The three lowest ¹S levels of O⁶⁺, with all forces screened at κ = 0.3

Two electrons move in continuous space around a fixed nucleus of charge 8. In atomic units,
H = p₁²/2 + p₂²/2 − 8exp(−0.3r₁)/r₁ − 8exp(−0.3r₂)/r₂ + exp(−0.3r₁₂)/r₁₂.
The ¹S sector has L = 0, even parity and symmetry in the positions of 1 and 2. Its continuum starts at E∞, the screened 1s energy of O⁷⁺. Enclose its lowest levels E₁ ≤ E₂ ≤ E₃, relative to the binding energies Bₖ = E∞ − Eₖ, taking the bound on E₄ from a homotopy.

Bounds and the final ranges are rounded outwards (lower ends down, upper ends up), but Ritz values along the path to the nearest. Gaps, shortfalls and margins come from the printed numbers, unless stated otherwise.

The start. Dropping exp(−0.3r₁₂)/r₁₂ leaves H(0), two electrons in −8exp(−0.3r)/r. Counting nodes in interval arithmetic gives −29.66589378 ≤ E∞ ≤ −29.66589377. Every other orbital lies above −5.9, and twice that exceeds E∞, so below E∞ one electron stays in 1s. Screening raises a level by between 0 and 2.4:
orbital | Coulomb | screened ≥ | Coulomb + 2.4
1s | −32.000 | −29.666 | −29.600
2s | −8.000 | −5.850 | −5.600
3s | −3.556 | −1.675 | −1.156
4s | −2.000 | −0.439 | 0.400
5s | −1.280 | −0.060 | 1.120
There is no 6s level below −0.04.
Adding E∞, the lowest ¹S levels of H(0) are at least −59.332 (1s²), −35.516 (1s2s), −31.341 (1s3s), −30.105 (1s4s), −29.726 (1s5s) and −29.706 (all the rest).

The homotopy. H(t) = H(0) + t exp(−0.3r₁₂)/r₁₂ increases with t, so a lower bound on a level holds for all later t. Each step picks a t at which level j is still under the known bound ρ on level j + 1, and bounds level j by Temple's inequality, Eⱼ ≥ ⟨H⟩ − σ²/(ρ − ⟨H⟩), for a function of 93 terms with variance σ². It starts from H(0)'s level 5, and rounds each bound down:
t | known | ⟨H(t)⟩ | σ² | new
1 | E₅ ≥ −29.726 | −29.9220 | 7.32e-4 | E₄ ≥ −29.926
So the index falls from 5 to 4, and that level's Ritz value at t = 1 is −29.922.

The lowest Ritz values along the path, in the homotopy's space of 93 terms:
t | E₁ | E₂ | E₃ | E₄
0 | −59.332 | −35.515 | −31.340 | −30.104
0.25 | −58.165 | −35.132 | −31.204 | −30.054
0.5 | −57.018 | −34.763 | −31.073 | −30.007
0.75 | −55.890 | −34.407 | −30.949 | −29.963
1 | −54.782 | −34.066 | −30.831 | −29.922

Temple and Lehmann. Take the bound on E₄ as ρ = −29.926. No level lies between E₃ and ρ, so (H − E₃)(H + 29.926) ≥ 0. Any ψ with ⟨H⟩ < −29.926 and variance σ² then gives E₃ ≥ ⟨H⟩ − σ²/(−29.926 − ⟨H⟩). Temple's bound uses the third Rayleigh–Ritz function, and Lehmann's the function that maximizes the right-hand side, among
ψ = P(Ω) exp(−8r₁ − 2.3r₂) + P(Ω − 2) exp(−12r₁ − 12r₂) + (1 ↔ 2),
where each P(n) is any polynomial of degree n in r₁, r₂, r₁₂ (absent for n < 0). The table gives the Ritz upper bound, that function's variance, the two lower bounds, and the gap from Lehmann to Ritz.
Ω | terms | Ritz | σ² | Temple | Lehmann | gap/B₃ | seconds
1 | 4 | −1.9 | 1100 | – | – | – | 0.04
2 | 11 | −30.82 | 0.535 | −31.42 | −31.20 | 0.33 | 0.1
3 | 23 | −30.828 | 0.185 | −31.04 | −30.903 | 0.064 | 0.2
4 | 42 | −30.8307 | 0.0231 | −30.857 | −30.8407 | 0.0086 | 0.4
5 | 69 | −30.83079 | 0.00242 | −30.8335 | −30.8320 | 0.0010 | 1
6 | 106 | −30.83080 | 4.05e-4 | −30.83125 | −30.83098 | 1.5e-4 | 2
7 | 154 | −30.830801 | 7.67e-5 | −30.830886 | −30.830840 | 3.3e-5 | 4
Up to Ω = 1 the Ritz value exceeds −29.926, so no lower bound is given. At Ω = 3, by the unrounded values, Lehmann gives up about 2.2e-4 in ⟨H⟩ to cut σ² from 0.185 to 0.0672. Interval arithmetic certifies −30.830840 ≤ E₃ ≤ −30.830801, and the upper bound gives the scale B₃ ≈ 1.165.

A certificate of 10 terms:
ψ = (1 − 5.12r₂ + 4.99r₂² − 0.146r₂r₁₂ − 1.45r₂³ + 0.106r₂²r₁₂ + 0.534r₂⁴) exp(−8r₁ − 2.3r₂) + (0.096 + 0.439r₁₂ + 4.34r₂r₁₂) exp(−12r₁ − 12r₂) + (1 ↔ 2)
has ⟨H⟩ ≈ −30.8064 and σ² ≈ 0.0814. Subtracting 0.0814/0.8804 gives E₃ ≥ −30.899, which is 0.059 B₃ short of the upper bound. Refitting without each term in turn, with unrounded coefficients, multiplies the shortfall by 6.9, 6.7, 4.7, 1.3, 1.4, 1.3, 1.5, 1.4, 1.5, 1.4.

Where the slack in E₃ is. By quadrature, each range of the larger distance holds these shares of the Ritz function's probability and variance:
max(r₁, r₂) | probability at Ω = 6 | σ² at Ω = 3 | σ² at Ω = 6
below 0.06 | < 0.1% | 29.7% | 32.9%
0.06 to 0.4 | 1.9% | 59.3% | 42.9%
0.4 to 2 | 45.8% | 9.2% | 20.4%
2 to 5 | 52.2% | 1.8% | 3.8%
above 5 | 0.1% | < 0.1% | < 0.1%

Level 2. The lower bound on E₃, rounded down, now serves as ρ = −30.84, with
ψ = P(Ω) exp(−8r₁ − 4.5r₂) + P(Ω − 2) exp(−12r₁ − 12r₂) + (1 ↔ 2).
Ω | terms | Ritz | σ² | Temple | Lehmann | gap/B₂ | seconds
1 | 4 | −33.44 | 19.9 | −41.1 | −39.1 | 1.3 | 0.04
2 | 11 | −34.04 | 2.59 | −34.85 | −34.20 | 0.036 | 0.1
3 | 23 | −34.0648 | 0.250 | −34.143 | −34.084 | 0.0044 | 0.2
4 | 42 | −34.0660 | 0.0146 | −34.0706 | −34.0687 | 6.1e-4 | 0.4
5 | 69 | −34.066105 | 0.00241 | −34.06686 | −34.06650 | 9.0e-5 | 1
6 | 106 | −34.066108 | 4.39e-4 | −34.06625 | −34.066182 | 1.7e-5 | 2
7 | 154 | −34.0661084 | 1.38e-4 | −34.066152 | −34.066130 | 4.9e-6 | 4
At Ω = 2, by the unrounded values, Lehmann gives up about 0.024 in ⟨H⟩ to cut σ² from 2.59 to 0.559. So −34.066130 ≤ E₂ ≤ −34.0661084, and the upper bound gives the scale B₂ ≈ 4.400.

A certificate of 9 terms:
ψ = (1 + 0.97r₁₂ − 18r₂² − 4.7r₂r₁₂ + 12r₂³ + 3.5r₂²r₁₂ − 12r₂⁴) exp(−8r₁ − 4.5r₂) + (1.2 + 7.4r₂) exp(−12r₁ − 12r₂) + (1 ↔ 2)
has ⟨H⟩ ≈ −34.0367 and σ² ≈ 0.380. Subtracting 0.380/3.1967 gives E₂ ≥ −34.156, which is 0.020 B₂ short of the upper bound. Refitted without each term in turn, the shortfall grows by factors of 18, 5.6, 11, 3.4, 1.8, 1.8, 2.0, 15, 4.3.

What mattered for E₂. With the space at Ω = 6 restricted in one way at a time, the unrounded bounds lie this far from the unrounded Ritz value at Ω = 7, in units of B₂:
restriction | terms | Ritz above | Lehmann below
full space | 106 | 4.8e-8 | 1.7e-5
without exp(−12r₁ − 12r₂) | 84 | 2.2e-6 | 4.0e-4
no r₁₂ in P | 37 | 0.0013 | 0.027
even powers of r₁₂ in P | 64 | 1.2e-4 | 0.022
P linear in r₁₂ | 64 | 3.6e-5 | 0.0044
P quadratic in r₁₂ | 83 | 1.5e-6 | 3.0e-4

Level 1. The lower bound on E₂, rounded down, now serves as ρ = −34.1, with
ψ = P(Ω) exp(−8r₁ − 8r₂) + P(Ω − 2) exp(−18r₁ − 18r₂) + (1 ↔ 2).
Ω | terms | Ritz | σ² | Temple | Lehmann | gap/B₁ | seconds
0 | 1 | −54.61 | 17.9 | −55.49 | −55.49 | 0.035 | 0.02
1 | 3 | −54.770 | 3.28 | −54.93 | −54.848 | 0.0031 | 0.03
2 | 8 | −54.781 | 0.437 | −54.803 | −54.794 | 5.2e-4 | 0.1
3 | 16 | −54.7819 | 0.104 | −54.7870 | −54.7850 | 1.2e-4 | 0.2
5 | 47 | −54.782094 | 0.00325 | −54.78226 | −54.782193 | 3.9e-6 | 0.6
7 | 104 | −54.7820977 | 1.08e-4 | −54.7821030 | −54.7821007 | 1.2e-7 | 2
So −54.7821007 ≤ E₁ ≤ −54.7820977, and the upper bound gives the scale B₁ ≈ 25.12.

A certificate of 8 terms:
ψ = (1 + 0.4r₁₂ + 1.6r₂² − 0.67r₁r₂ + 1.2r₂r₁₂ − 0.83r₁₂² − 2.4r₂²r₁₂ + 0.65r₁₂³) exp(−8r₁ − 8r₂) + (1 ↔ 2)
has ⟨H⟩ ≈ −54.77960 and σ² ≈ 0.155. Subtracting 0.155/20.6796 gives E₁ ≥ −54.7871, which is 2.0e-4 B₁ short of the upper bound. Refitted without each term in turn, the shortfall grows by factors of 1600, 26, 6.9, 3.5, 2.9, 6.8, 1.9, 2.4.

Uncertified moments of three trial functions for E₁, where a cusp is the mean logarithmic slope of ψ at contact:
function | Ritz, Ω = 2 | Lehmann, Ω = 2 | Ritz, Ω = 7
⟨r₁⟩ = ⟨r₂⟩ | 0.1971 | 0.1976 | 0.1971
⟨r₁₂⟩ | 0.2909 | 0.2913 | 0.2908
⟨1/r₁₂⟩ | 4.683 | 4.674 | 4.682
cusp in r₁ (Kato's value: −8) | −7.984 | −8.004 | −8.000
cusp in r₁₂ (Kato's value: 0.5) | 0.387 | 0.448 | 0.498

What the starting level buys:
start at t = 0 | steps in t | E₄ ≥ | margin over E₃'s upper bound, in B₃
E₄ ≥ −30.105 | none | −30.105 | 0.62
E₅ ≥ −29.726 | 1 | −29.926 | 0.78
E₆ ≥ −29.706 | 0.25, 1 | −29.926 | 0.78

What follows. One unit of energy is about 27.211 eV, and the approximate values come from the lower ends. The last 2 columns show how far each lower bound falls short of the best upper one, divided by that level's scale.
k | Bₖ | ≈ Bₖ in eV | H(0) | Lehmann
1 | 25.1162039 to 25.1162070 | 683 | 0.18 | 1.2e-7
2 | 4.4002146 to 4.4002363 | 120 | 0.33 | 4.9e-6
3 | 1.164907 to 1.164947 | 31.7 | 0.44 | 3.3e-5
The fourth ¹S level is bound by at most 0.27.